²¹Ne in the d5/2–s1/2 shell model with a Gaussian force

²¹Ne is modelled as two protons and three neutrons outside an inert ¹⁶O core, in the finite basis of the orbits 0d5/2 and 1s1/2 at ε = 0 and 0.9 MeV. They interact only through the force v exp(−r₁₂²/(0.8 b)²), for oscillator orbitals of length b, with v = −48, −32, −8 and 20 MeV in triplet-even, singlet-even, triplet-odd and singlet-odd states. Bound the ground-state energy E, the lowest of 201 levels.

Bounds are rounded outwards (lower ones down, upper ones up). Gaps come from the printed numbers.

Diagonal elements of the interaction V, in MeV:
d5/2–d5/2, J = 0…5: −1.98, −1.19, −0.71, −1.04, −0.40, −2.24
d5/2–s1/2, J = 2, 3: −0.57, −2.08 (T = 0) and −0.90, −0.17 (T = 1)
s1/2–s1/2, J = 0, 1: −1.65, −2.47
Between J = 0 pairs in d5/2, s1/2, V ≈ [−1.98, −0.61; −0.61, −1.65].

Average over all determinants of protons (d5/2)², neutrons (d5/2)³. Pair counts times means of the unrounded V, isospin 0 then 1, are 3.5·(−1.6887) + 6.5·(−0.6057) for d5/2–d5/2. With Σε = 0, this centroid gives E ≤ −9.84.

H is the sum over 10 pairs of V + (ε₁ + ε₂)/4, whose lowest eigenvalues, with their (J, T), are at least −2.442 (3, 0), −2.351 (1, 0), −2.314 (0, 1) and −2.241 (5, 0). So E ≥ 10·(−2.442) ≥ −24.42.

Minimizing ⟨H⟩ over two-body density matrices that obey necessary conditions gives a lower bound. Coupled to good angular momentum, the matrix has 16 entries, with ⟨T²⟩ ≥ 3/4. D, Q and G require ⟨O†O⟩ ≥ 0 for O = aa, a†a† and a†a, and T1 and T2 require ⟨O†O + OO†⟩ ≥ 0 for a†a†a† and a†a†a, in blocks labelled by the rank and isospin of O. Where a row's optimum clearly violates a block not yet imposed, one is named.
conditions | blocks, largest size | E ≥ | gap | violated eigenvalue | time
D | 8, 2 | −23.65 | 194% | G(1, 0): −0.66 | 8 ms
DQ | 16, 2 | −23.65 | 194% | G(1, 0): −0.66 | 10 ms
DG | 20, 3 | −17.55 | 64% | T2(3/2, 1/2): −0.14 | 20 ms
DQG | 28, 3 | −17.55 | 64% | T2(3/2, 1/2): −0.14 | 20 ms
+T1 | 40, 6 | −17.55 | 64% | T2(3/2, 1/2): −0.14 | 30 ms
+T2 | 55, 18 | −15.97 | 31% | – | 60 ms
From above, Hartree–Fock (50 ms) gives −13.52 and diagonalization (201 states, 10 ms) gives −14.53. So −15.97 ≤ E ≤ −14.53 MeV, with the lower bound from the +T2 row, whose own certificate isn't printed. Gaps to that upper bound are shares of 4.69 MeV, the trial state's gain below the centroid.

In the trial state, the DQG certificate's squares make up its gap of 3.02 MeV (G 74%, D 26%). Of its 12 G blocks, these matter most. Listed, from unrounded values, are the lowest eigenvalue at the DQ optimum, the MeV lost if the block is dropped, its squares' value in the trial state, and the main transitions in its leading square.
block | eigenvalue | loss | value | transitions
(1, 0) | −0.66 | 1.3 | 0.36 | 100% d5/2→d5/2
(3, 0) | −0.51 | 0.56 | 0.80 | 41% d5/2→d5/2, 30% s1/2→d5/2, 29% d5/2→s1/2
(1, 1) | −0.09 | 0.087 | 0.60 | 58% s1/2→s1/2, 42% d5/2→d5/2
(5, 0) | −0.45 | 0.038 | 0.32 | 100% d5/2→d5/2
(3, 1) | −0.13 | 0.0091 | 0.16 | 56% d5/2→d5/2, 23% s1/2→d5/2, 21% d5/2→s1/2

The orbits' occupations (uncertified), and the number of pairs in the fullest J = 0 isotriplet, with I the total spin:
optimum | d5/2 | s1/2 | pairs | ⟨I²⟩
DQ | 3.61 | 1.39 | 6.00 | −49.9
DQG | 3.79 | 1.21 | 2.38 | 0.0
+T1 | 3.79 | 1.21 | 2.38 | 0.0
+T2 | 4.09 | 0.91 | 1.96 | 0.1
Hartree–Fock | 4.15 | 0.85 | 0.75 | 16.2
diagonalization | 4.08 | 0.92 | 1.03 | 3.8
The +T2 optimum is still no state, as an odd number of nucleons has ⟨I²⟩ ≥ 3/4.

With ⟨H⟩ ≤ −14.53 added, the last rung proves that the lowest state has, on average, 1.53 to 4.98 nucleons in d5/2 and 0.02 to 3.47 in s1/2.